Stretching zero-point energy of trifluorogermane

Consider the 4 bonds of trifluorogermane (SMILES [F][GeH]([F])[F]), leaving out all other motion: 1, 2 and 3 are Ge–F (1.720 Å, a = 1.79 Å⁻¹); 4 is Ge–H (1.521 Å, a = 1.45 Å⁻¹). With Δrᵢ a bond's extension and aᵢ its Morse parameter, let xᵢ = aᵢΔrᵢ ∈ ℝ, pᵢ = −i∂/∂xᵢ and yᵢ = 1 − exp(−xᵢ). Wilson's kinetic matrix and B3LYP/def2-SVP force constants, rounded and without couplings under 0.4%, give symmetric matrices g and f. In cm⁻¹, H = p·gp + y·fy, with

p·gp = 3.57(p₁² + p₂² + p₃²) + 35.6p₄² − 0.42(p₁p₂ + p₁p₃ + p₂p₃) − 0.45(p₁p₄ + p₂p₄ + p₃p₄),
y·fy = 39900(y₁² + y₂² + y₃²) + 35500y₄² + 2000(y₁y₂ + y₁y₃ + y₂y₃) + 370(y₁y₄ + y₂y₄ + y₃y₄).

Bound its lowest eigenvalue E. All claims are about this model, not about experiment.

Bounds, including any figure marked "at least", are rounded outwards (lower ones down, upper ones up); within lower bounds, ε and d·η/2 are rounded up, and the bonds' energies down, while the full N is shrunk slightly. The percentages below come from the printed numbers.

Uncoupled, each bond would be a Morse oscillator with energy √(gᵢᵢfᵢᵢ) − gᵢᵢ/4, in all 3·376.524 + 1115.289 = 2244.861. Since |2gᵢⱼpᵢpⱼ| ≤ ε(gᵢᵢpᵢ² + gⱼⱼpⱼ²) for ε = |gᵢⱼ|/√(gᵢᵢgⱼⱼ), and likewise for f, paying for the cross terms leaves the shares (0.862, 0.862, 0.862, 0.94) of the gᵢᵢ and (0.943, 0.943, 0.943, 0.985) of the fᵢᵢ. So E ≥ 3·339.5 + 1073.36 = 2091.86, and with one quantum in bond 1 the next level is at least 2766.26.

Completing a square with any vector field F(x) gives p·gp ≥ div F − F·g⁻¹F. Take F = N(y − η) for a matrix N with diagonal d, so that div F = Σdᵢ(1 − yᵢ), and put η = f⁻¹d/2. What remains is a quadratic form, and

E ≥ tr N − d·η/2 whenever f − Nᵀg⁻¹N ⪰ 0.

For N = diag(357.9, 357.9, 357.9, 1108.1) that matrix has the pivots 3740, 3300, 2410, 10.9, and E ≥ 2181.8 − 10.87. The choice N = √(gf) makes the matrix vanish. Its trace is half the sum of the harmonic frequencies 726.1, 766.9, 766.9, 2248.3, which before their rounding is at least 2254.1276. It has d = (376.67, 376.67, 376.67, 1124.12) and η = (0.00443, 0.00443, 0.00443, 0.0158), whose unrounded values give d·η/2 ≤ 11.3604. A rounded version that passes the test exactly is N = [376.66, −6.79, −6.79, −4.98; −6.79, 376.66, −6.79, −4.98; −6.79, −6.79, 376.66, −4.98; −1.91, −1.91, −1.91, 1124.11], which gives 2242.729.

From above, take the product of exp(−bᵢ(1 − mᵢ)xᵢ + bᵢyᵢ), with b = (105.7, 105.7, 105.7, 31.58) and means ⟨y⟩ = m = (0.00443, 0.00443, 0.00443, 0.0158). Its energy is 1116.76 (kinetic) + 1116.90 (variances) + 11.41 (m·fm). Ritz's method multiplies it by polynomials in y. Each distance below is to the best opposite bound, 2242.771379 or 2242.771388, relative to the anharmonic correction 11.3604.

method | bound | distance | time
N diagonal | ≥ 2170.93 | 632% | 20 ms
N full (16 entries) | ≥ 2242.7672 | 0.037% | 10 ms
degree 0 (1 function) | ≤ 2245.1 | 20% | 40 ms
degree 2 (15 functions) | ≤ 2242.789 | 0.16% | 30 ms
degree 4 (70 functions) | ≤ 2242.77152 | 0.0012% | 30 ms
degree 6 (210 functions) | ≤ 2242.771388 | 7.9×10⁻⁵% | 50 ms

Temple's inequality, with the variance 0.004036 at degree 6 and the next level's bound 2766.26, gives E ≥ 2242.771379. That beats the full N. So 2242.771379 ≤ E ≤ 2242.771388 for trifluorogermane, and the uncoupled value is too high by at least 2.0.

Forcing some entries of N to zero, and maximizing its trace again, shows what the 2 kinds of pair with the largest |NᵢⱼNⱼᵢ| are worth; the loss is the fall in the lower bound. Couplings are relative to the geometric mean of the diagonal, and the correlation of the y's is the Ritz state's.

pairs | bonds | in g | in f | correlation | loss
(1,2) (1,3) (2,3) | Ge–F, Ge–F | −0.059 | 0.025 | −0.042 | 40
(1,4) (2,4) (3,4) | Ge–F, Ge–H | −0.020 | 0.005 | −0.011 | 18

For other masses, recalculate the full N, and the Ritz value at degree 6 with b and m adapted to the new g. A deuteron on bond 4 makes g₄₄ = 18.03 and 1922.8194 ≤ E ≤ 1922.8239.

Gaps and ratios use the printed bounds unless stated. Intermediate decimals and uncertified values are each rounded from full precision. The final lower bound is from Temple's inequality. The rounded N that is printed proves less.